Random pinning in a harmonic fishbone chain: the zero-point energy

Atoms of mass 1 on the infinite fishbone chain (a backbone of A sites, each with two B sites hanging from it) have one displacement x each. An A site (1/3 of all) has 2 backbone bonds and 2 side bonds, and a B site has 1 side bond. A bond costs ½K(x_i − x_j)², with K = 2 (backbone) and 1 (side), and each A site has a tether x². Independently, with probability 1/4, each tether has its stiffness multiplied by 9.
Bound the quantum ground-state energy per atom, e, with ħ = 1.

Bounds and ranges, including those in percent, are rounded outwards (lower ends down, upper ends up). Gaps and other percentages come from the printed bounds.

Let ξ = 1 or 9 be the factor on a tether's stiffness, so that ξ_k = ⟨ξᵏ⟩ = 3, 21, 183, 1641. With D the force-constant matrix in mass-weighted coordinates, e = ½ tr √D per atom. This is 0.777522 to 0.777523 if every ξ = 1, and 1.142416 to 1.142417 if every ξ = 9. It is jointly concave in the ξ's and, as a trace norm, jointly convex in their square roots. By Jensen's inequality, the uniform crystal with ξ = 3 gives e ≤ 0.8946, and that with ξ = 9/4 = ⟨√ξ⟩² gives e ≥ 0.8544. Raising one ξ lowers D^(−1/2), and with it the slope of e in any other, so e is also concave in the probability. Two pure domains thus give e ≥ 3/4 × 0.777522 + 1/4 × 1.142416 ≥ 0.8687.

At most μ₀ = 1 mode per atom can have ω > 0. The moments μ_k = tr Dᵏ per atom are sums over closed walks on the atoms. Staying has the weight (6 + 2ξ)/m on A and 1/m on B, and stepping along a bond −K/m. Using one tether j times brings a factor ξ_j:
μ₁ = 8/3 + (2/3)ξ₁ = 14/3
μ₂ = 50/3 + 8ξ₁ + (4/3)ξ₂ = 206/3
μ₃ = 404/3 + 92ξ₁ + 24ξ₂ + (8/3)ξ₃ = 4208/3
μ₄ = 3538/3 + (3088/3)ξ₁ + (1024/3)ξ₂ + (64/3)ξ₁² + 64ξ₃ + (16/3)ξ₄ = 96274/3

Now 2e sums ω over the modes, and μ_k sums ω²ᵏ. By Hölder's inequality, e ≤ ½√(μ₀μ₁) ≤ 1.0802 and e ≥ ½√(μ₁³/μ₂) ≥ 0.6082. Polynomials that are nonnegative for ω ≥ 0 and have no odd power beyond ω, summed over the modes, do better:
(ω − 1.5)²(ω − 4.5)²(ω² + 12ω + 42.75) = ω⁶ − 51.75ω⁴ + 1189.6875ω² − 2916ω + 1947.796875 ≥ 0, so 5832e ≤ 1947.796875μ₀ + 1189.6875μ₁ − 51.75μ₂ + μ₃, or e ≤ 0.9172.
ω(ω − 2)²(ω − 5)²(59ω³ + 826ω² + 3971ω + 6860) = 59ω⁸ − 3522ω⁶ + 68219ω⁴ − 563300ω² + 686000ω ≥ 0, so 1372000e ≥ 563300μ₁ − 68219μ₂ + 3522μ₃ − 59μ₄, or e ≥ 0.7224.

Such polynomials with n double roots need the moments up to μ_2n, and the best roots are Gauss nodes. The moments are exact, from an expansion in the fluctuations of ξ with the listed number of terms.
n | μ_2n/μ_(2n−1) | terms | e ≥ | e ≤ | gap/upper bound | seconds from n − 1 to n
2 | 22.9 | 24 | 0.736 | 0.915 | 20% | 0.002
3 | 24.5 | 60 | 0.806 | 0.876 | 8.0% | 0.002
4 | 24.9 | 130 | 0.8435 | 0.8717 | 3.2% | 0.002
5 | 25.1 | 260 | 0.8638 | 0.8704 | 0.76% | 0.003
6 | 25.2 | 495 | 0.8669 | 0.8702 | 0.38% | 0.003
8 | 25.5 | 1634 | 0.86843 | 0.86979 | 0.16% | 0.006
10 | 25.7 | 4987 | 0.869407 | 0.869701 | 0.034% | 0.02
12 | 25.9 | 14503 | 0.869652 | 0.869696 | 0.0051% | 0.05
14 | 26.1 | 40865 | 0.869672 | 0.869693 | 0.0024% | 0.2
16 | 26.2 | 112694 | 0.869689 | 0.869693 | 0.00046% | 0.5
In all, 0.869689 ≤ e ≤ 0.869693.

The random mixture lies 0.108% to 0.110% above two pure domains. At other probabilities, with n = 15:
probability | μ₁ | μ₂ | e ≥ | e ≤ | excess over domains
0.1 | 58/15 | 646/15 | 0.814461 | 0.814473 | 0.055% to 0.057%
0.5 | 6 | 334/3 | 0.961197 | 0.961204 | 0.127% to 0.129%
0.75 | 22/3 | 154 | 1.052095 | 1.052099 | 0.085% to 0.087%
0.9 | 122/15 | 179.6 | 1.106355 | 1.106356 | 0.038% to 0.039%